The Hartree–Fock weight in cis-HOPO, from energy moments

HOPO is a chain H–O–P–O′ with dihedral angle τ (0° is cis), with z pointing from O to P and H in the yz plane on the +y side. It has O–H = 0.98 Å, O–P = 1.64 Å, O′–P = 1.49 Å, ∠HOP = 113°, ∠O′PO = 110° and τ = 0°. Ĥ is the Coulomb Hamiltonian of 14 electrons (18 more are frozen) in 10 orbitals: 9a′² 10a′² 11a′² 2a″² 12a′² 3a″² 13a′² of Hartree–Fock (RHF) in cc-pVDZ, and the lowest 3 of the 4 virtual combinations closest to the STO-3G space. Its rounded integrals define a finite-basis problem, not the continuum one. Energies are in mEh, with totals counted from E(RHF) = −491.068 Eh. The Fock levels are 9a′ −815 (44% on O), 10a′ −676 (44% on O), 11a′ −613 (42% on O), 2a″ −586 (71% on O), 12a′ −515 (61% on O′), 3a″ −486 (67% on O′), 13a′ −432 (46% on P), 4a″ 140 (70% on P), 14a′ 387 (59% on P) and 15a′ 506 (41% on P). Percentages are uncertified weights of orbitals on atoms and, below, of vectors in excitations i → a of the RHF determinant (only the largest are listed).

ψ is the lowest of 2528 ¹A′ states (in Cs), with energy E₀. Bound w = |⟨Φ|ψ⟩|², for the RHF determinant Φ, from its Lanczos coefficients a_k (diagonal) and b_k, which encode its energy moments, and a sharp floor under the second level. Bounds are rounded outwards. Widths are taken from the printed bounds; other table entries, intermediate steps and diagnostics use unrounded values.

As exceptions, (V/D)², the share of the variance and the share of the slack come from the printed numbers.

The second ¹A′ level (73% 3a″ → 4a″), rounded down, is β = 261. A verified Cholesky factorization of Ĥ − β plus a rank-one term proves that only ψ lies below it (this step needs the whole matrix, and is not timed below). So w is Φ's whole weight below 261. These are the heaviest excitations in ψ, each with the norm V and mean energy D of its part of ĤΦ, and the first-order weight (V/D)² (all uncertified):
excitation | coupling V | energy D | (V/D)² | weight in ψ
3a″² → 4a″² | 99 | 802 | 0.015 | 0.011
3a″ 13a′ → 4a″ 14a′ | 76 | 1011 | 0.0057 | 0.0041
12a′ 3a″ → 4a″ 15a′ | 81 | 1178 | 0.0047 | 0.0033
12a′ 3a″ → 4a″ 14a′ | 70 | 1134 | 0.0038 | 0.0029
2a″ → 4a″ | 0 | – | 0 | 0.0025

Their V² make up 31% of the variance, b₁² = 297.65². With a₁ = 0, Cantelli's inequality gives w ≥ 261²/(261² + 297.65²) ≈ 0.434. Next, a₂ = 1629.79, so the Ritz values are 814.895 ∓ √(814.895² + 297.65²) = −52.66 and 1682.45. As E₀ is below the first, averaging (Ĥ − 1682.45)² in Φ gives w ≤ (297.65² + 1682.45²)/1735.11² ≈ 0.970 (Gauss). For the other side, the pivots of the Lanczos matrix minus β start from d₁ = −261, with d₂ = 1629.79 − 261 + 297.65²/261 = 1708.2. Closing the chain with a* = β + b₂²/d₂ = 261 + 819.65²/1708.2 = 654.3 makes β an eigenvalue, with the levels −104.4, 261 and 2127.5 (Gauss–Radau) and the lowest eigenvector (1, −0.3507, 0.3789). No spectrum with these moments has less weight below β (Chebyshev–Markov–Stieltjes), so w ≥ 1/(1 + 0.3507² + 0.3789²) ≈ 0.789.

Repeating this for 10 steps (26 ms to find a_k and b_k), the lowest levels also enclose E₀ (Lehmann, Ritz). The last column uses the uncertified w = 0.94442:
k | a_k | b_k | d_k | a* | E₀ ≥ | E₀ ≤ | w ≥ | w ≤ | width/(1 − w)
1 | 0 | 298 | −261 | −78 | −339.5 | 0 | 0.434 | 1 | 10
2 | 1630 | 820 | 1708 | 654 | −104.4 | −52.6 | 0.789 | 0.970 | 3.3
3 | 2950 | 1586 | 2296 | 1356 | −75.4 | −60.3 | 0.889 | 0.958 | 1.2
4 | 4011 | 2094 | 2655 | 1912 | −68.4 | −62.7 | 0.921 | 0.953 | 0.58
5 | 4825 | 2338 | 2913 | 2137 | −66.0 | −63.6 | 0.934 | 0.949 | 0.27
6 | 4835 | 2122 | 2698 | 1931 | −65.05 | −64.12 | 0.9404 | 0.9471 | 0.12
7 | 3753 | 1614 | 1822 | 1691 | −64.73 | −64.36 | 0.9427 | 0.9458 | 0.056
8 | 3439 | 1709 | 1748 | 1933 | −64.63 | −64.46 | 0.9436 | 0.9451 | 0.027
9 | 3756 | 1592 | 1823 | 1651 | −64.578 | −64.516 | 0.94404 | 0.94471 | 0.012
10 | 3417 | 1574 | 1766 | 1664 | −64.559 | −64.534 | 0.94424 | 0.94454 | 0.0054

At k = 3, 80% of the slack is in the lower bound, whose spectrum puts 0.083 at 261. The true second level has 0.00024, and the heaviest excited levels have 0.0055 at 348 (75% 2a″ → 4a″), 0.0018 at 775 (42% 3a″ 13a′ → 4a″ 15a′) and 0.0025 at 777 (14% 10a′ → 15a′), uncertified. Lowering β to 98 or 1 would leave w ≥ 0.752 or 0.346. Knowing E₀ = −64.54 would give Eckart's w ≥ 261/325.54 ≈ 0.801, and Gordon's w ≤ 1/(1 + (64.54/297.65)²) ≈ 0.956, and then [0.921, 0.949] at k = 2, [0.9375, 0.9464] at k = 3 and [0.9418, 0.9454] at k = 4.

Varying O–P, with new orbitals each time:
O–P | b₁ | a₂ | b₂ | β | w ≥ (Cantelli) | w at k = 2 | w later | heaviest excitation
1.40 Å | 288 | 1655 | 741 | 297 | 0.515 | [0.847, 0.973] | [0.9506, 0.9551] at k = 6 | 1.0% 3a″² → 4a″²
1.64 Å | 298 | 1630 | 820 | 261 | 0.434 | [0.789, 0.970] | [0.9427, 0.9458] at k = 7 | 1.1% 3a″² → 4a″²
1.90 Å | 332 | 1529 | 839 | 175 | 0.217 | [0.626, 0.959] | [0.9193, 0.9237] at k = 8 | 0.83% 2a″² → 4a″²
2.20 Å | 349 | 1474 | 868 | 86 | 0.057 | [0.386, 0.952] | [0.8959, 0.8994] at k = 10 | 1.9% 13a′² → 14a′²
2.60 Å | 359 | 1437 | 899 | 8 | 0.0004 | [0.132, 0.948] | [0.8572, 0.8609] at k = 13 | 4.7% 13a′² → 14a′²

So w falls at each step from 1.40 Å to 2.60 Å.